Bazley's bounds for Hooke's atom

Two electrons in ℝ³ have H = ½(p₁² + p₂² + r₁² + r₂²) + V in oscillator units, with V = 3/r at distance r. In atomic units that is ω = 1/9. E is the second level with relative angular momentum 2 (a singlet) and an unexcited centre of mass.

Bounds are rounded outwards (lower ones down, upper ones up). Gaps and other percentages come from the printed numbers.

Write the state as f(r) times the free r² exp(−r²/4). On f, H = 5 + K + V, and means ⟨…⟩ have the weight r⁶ exp(−r²/2). Here Krᵏ = k rᵏ − k(k + 5) rᵏ⁻², so Kr² = −14 + 2r² and Kr⁴ = −36r² + 4r⁴. ⟨Krᵏ⟩ = 0 and ⟨r⟩ = μ = (16/5)√(2/π) ≈ 2.553231 give ⟨r⁻¹⟩ = (1/6)μ, ⟨r²⟩ = 7, ⟨r³⟩ = 8μ, ⟨r⁴⟩ = 63, ⟨r⁵⟩ = 80μ, ⟨r⁶⟩ = 693, ⟨r⁷⟩ = 960μ, ⟨r⁸⟩ = 9009 and ⟨r⁹⟩ = 13440μ.

K has eigenfunctions f₀ = 1, f₁ = 1 − (1/7)r² and f₂ = 1 − (2/7)r² + (1/63)r⁴, at 0, 2 and 4, and ⟨f₁²⟩ = ⟨1 − (2/7)r² + (1/49)r⁴⟩ = 1 − 2 + 9/7 = 2/7 and ⟨f₂²⟩ = ⟨1 − (4/7)r² + (50/441)r⁴ − (4/441)r⁶ + (1/3969)r⁸⟩ = 1 − 4 + 50/7 − 44/7 + 143/63 = 8/63. If P projects on the first n, Schwarz's inequality gives Bazley's V ≥ P(PV⁻¹P)⁻¹P. K plus this smaller operator is an n × n matrix with all other levels untouched, so its levels are lower bounds. V⁻¹ = r/3 needs
⟨f₀|r|f₀⟩ = ⟨r⟩ = μ
⟨f₀|r|f₁⟩ = ⟨r − (1/7)r³⟩ = μ − (8/7)μ = −(1/7)μ
⟨f₁|r|f₁⟩ = ⟨r − (2/7)r³ + (1/49)r⁵⟩ = μ − (16/7)μ + (80/49)μ = (17/49)μ
⟨f₀|r|f₂⟩ = ⟨r − (2/7)r³ + (1/63)r⁵⟩ = μ − (16/7)μ + (80/63)μ = −(1/63)μ
⟨f₁|r|f₂⟩ = ⟨r − (3/7)r³ + (25/441)r⁵ − (1/441)r⁷⟩ = μ − (24/7)μ + (2000/441)μ − (320/147)μ = −(31/441)μ
⟨f₂|r|f₂⟩ = ⟨r − (4/7)r³ + (50/441)r⁵ − (4/441)r⁷ + (1/3969)r⁹⟩ = μ − (32/7)μ + (4000/441)μ − (1280/147)μ + (640/189)μ = (235/1323)μ.
Normalized, V⁻¹ ≈ [[0.8511, −0.2275, −0.03791], [−0.2275, 1.033, −0.3141], [−0.03791, −0.3141, 1.190]], which is inverted before rounding.
For n = 2, inverting and adding K gives [[1.248, 0.275], [0.275, 3.028]], with second eigenvalue 2.138 + √(0.89² + 0.275²) ≈ 3.070 < 4, so E − 5 ≥ 3.069.
For n = 3, inverting and adding K gives [[1.265, 0.316, 0.124], [0.316, 3.131, 0.308], [0.124, 0.308, 4.925]], with second eigenvalue 3.125 < 6, so E − 5 ≥ 3.124.

From above, ⟨1/r − (1/7)r⟩ = (1/6)μ − (1/7)μ = (1/42)μ and ⟨1/r − (2/7)r + (1/49)r³⟩ = (1/6)μ − (2/7)μ + (8/49)μ = (13/294)μ give the Ritz matrix [[1.2766, 0.3412], [0.3412, 3.1854]], with second eigenvalue 2.231 + √(0.9544² + 0.3412²) ≈ 3.245. Here are the bounds on E − 5, with gaps relative to V's shift of this level, about 1.14.
n | lower | upper | gap
2 | 3.069 | 3.245 | 15%
3 | 3.124 | 3.150 | 2.3%
4 | 3.1345 | 3.1440 | 0.83%
8 | 3.1408 | 3.1420 | 0.11%
16 | 3.14164 | 3.14179 | 0.013%
32 | 3.141757 | 3.141775 | 0.0016%
The last step divides the gap by 0.013/0.0016 ≈ 8.1 ≈ 2^3.0, and 94% of the rest is the lower bound's, measured from the middle of the final enclosure. Even functions miss the cusp f′(0)/f(0) = 1/2. Inner projections and Rayleigh–Ritz on 6 powers of r, odd ones included (20 ms), give 3.14177390415 ≤ E − 5 ≤ 3.14177390505. Altogether 8.14177390415 ≤ E ≤ 8.14177390505.